Bound states of a network with ten attractive vertices and three leads

The wires are AB, AC, BD, CM, DE, DG, EF, EG, EH, FK, FM, GJ, HI, IK, JM, KL of length 1. Half-infinite leads start at B, F and M. A continuous ψ has the energy ∫ψ′² + Σαψ(vertex)², with α = −2 at A, B, C, E, F, G, H, I, J and M; α = 0 at D, K and L. Count the levels λ = −κ² below the continuum, and bound them.

Bounds on λ and κ are rounded outwards (lower ones down, upper ones up), and for the supersolution κ coth κℓ is rounded down and κ/sinh κℓ up. Percentages and factors come from the printed bounds, and are rounded up.

For given vertex values, named after the vertices, the least energy is approached with ψ linear on the wires and nearly constant on the leads:

3D² + 2E² + F² + G² + 3K² + L² + M² − 2AB − 2AC − 2BD − 2CM − 2DE − 2DG − 2EF − 2EG − 2EH − 2FK − 2FM − 2GJ − 2HI − 2IK − 2JM − 2KL
= (L − K)² + 2(K − F/2 − I/2)² − (1/2)(I + F + 2H)² + 2(H − E/2 + F/2)² + (1/2)(F − E − 2M)² + 3(D − B/3 − E/3 − G/3)² − (1/3)(B + 3A + E + G)² + 3(A − C/3 + E/3 + G/3)² − (1/3)(C − E − G + 3M)² + (E − G − 2M)² − 2(M + 3G/2 + J/2)² + (9/2)(G + J/9)² + (4/9)J².

With four negative squares, there are exactly four negative levels.

Cutting every wire at its midpoint lowers all levels, and forcing ψ = 0 at a vertex's neighbours raises the lowest. Either way, each attractive vertex is left at the centre of a star, whose κ solves one equation.

vertex | cut star | pinned star
A, C, H, I, J | κ[2 tanh(κ/2)] = 2, κ ≤ 1.544 | unbound: Σ1/ℓ = 2 ≥ 2
B | κ[1 + 2 tanh(κ/2)] = 2, κ ≤ 1.028 | unbound: Σ1/ℓ = 2 ≥ 2
E | κ[4 tanh(κ/2)] = 2, κ ≤ 1.044 | unbound: Σ1/ℓ = 4 ≥ 2
F, M | κ[1 + 3 tanh(κ/2)] = 2, κ ≤ 0.889 | unbound: Σ1/ℓ = 3 ≥ 2
G | κ[3 tanh(κ/2)] = 2, κ ≤ 1.223 | unbound: Σ1/ℓ = 3 ≥ 2

So λ₁ ≥ −2.39. No pinned star binds, though the network does.

For given vertex values, the least energy plus κ²∫ψ² is a quadratic form. Its matrix Q has the diagonal α + κ×(leads) + Σκ coth κℓ and the off-diagonals −κ/sinh κℓ. At κ = 1.31, (κ coth κℓ, κ/sinh κℓ) is (1.515, 0.763) for ℓ = 1. Rounded down and applied to (51, 19, 49, 7, 9, 6, 11, 23, 22, 20, 6, 4, 15), Q gives

A: 1.030×51 − 0.763×(19 + 49) = 0.646
B: 2.340×19 − 0.763×(51 + 7) = 0.206
C: 1.030×49 − 0.763×(51 + 15) = 0.112
D: 4.545×7 − 0.763×(19 + 9 + 11) = 2.058
E: 4.060×9 − 0.763×(7 + 6 + 11 + 23) = 0.679
F: 3.855×6 − 0.763×(9 + 6 + 15) = 0.24
G: 2.545×11 − 0.763×(7 + 9 + 20) = 0.527
H: 1.030×23 − 0.763×(9 + 22) = 0.037
I: 1.030×22 − 0.763×(23 + 6) = 0.533
J: 1.030×20 − 0.763×(11 + 15) = 0.762
K: 4.545×6 − 0.763×(6 + 22 + 4) = 2.854
L: 1.515×4 − 0.763×6 = 1.482
M: 3.855×15 − 0.763×(49 + 6 + 20) = 0.6

Such a positive vector with no negative row (a supersolution) makes Q positive semidefinite, so λ₁ ≥ −1.7161. In general Q has one negative pivot for each level below −κ². Take the pivots from A to M.

At κ = 1.302 they are 1.02, 1.75, 0.258, 3.95, 3.89, 3.68, 2.16, 0.847, 0.330, 0.733, 2.41, 1.27, 0.059, and at 1.301 the negative one is M's −0.0054, so −1.6953 ≤ λ₁ ≤ −1.6926.
At κ = 1.257 they are 0.957, 1.58, 0.070, 2.67, 3.69, 3.53, 1.92, 0.759, 0.159, 0.578, −0.406, 2.97, 1.46, and at 1.256 the negative ones are K's −0.63 and M's −0.63, so −1.5801 ≤ λ₂ ≤ −1.5775.
At κ = 1.032 they are 0.664, 0.628, −2.22, 3.79, 3.14, 2.80, 1.44, 0.359, −1.31, 0.216, 4.29, 1.17, 0.012, and at 1.031 the negative ones are C's −2.2, I's −1.3 and M's −0.032, so −1.0651 ≤ λ₃ ≤ −1.0629.
At κ = 0.608 they are 0.241, −2.83, 1.34, 2.56, 2.14, 1.55, 0.033, −16.0, 0.296, −5.19, 3.05, 0.830, 0.012, and at 0.607 the negative ones are B's −2.8, H's −19, J's −5.3 and M's −0.0026, so −0.3697 ≤ λ₄ ≤ −0.3684.

Against those upper bounds, κ² of the deepest cut stars overstates the binding energies by at most 41%, 52%, a factor of 2.3 and a factor of 6.5, and the supersolution, with κ set just above the numerical ground state's, overstates the first by at most 1.4%.

With R the inverse of the zero-energy form's matrix, changing one α by −1/Rᵥᵥ makes that form singular, and a level passes through zero.

vertex | α | Rᵥᵥ | the count becomes
A | −2 | 1/4 | 5 for α < −6
B | −2 | 1/4 | 5 for α < −6
C | −2 | 1/4 | 5 for α < −6
D | 0 | 1/4 | 5 for α < −4
E | −2 | 5/4 | 5 for α < −14/5
F | −2 | 21/4 | 5 for α < −46/21 ≈ −2.19
G | −2 | 1/4 | 5 for α < −6
H | −2 | 5/4 | 5 for α < −14/5
I | −2 | 5/4 | 5 for α < −14/5
J | −2 | 9/4 | 5 for α < −22/9 ≈ −2.44
K | 0 | 5/4 | 5 for α < −4/5
L | 0 | 9/4 | 5 for α < −4/9 ≈ −0.444
M | −2 | 1/4 | 5 for α < −6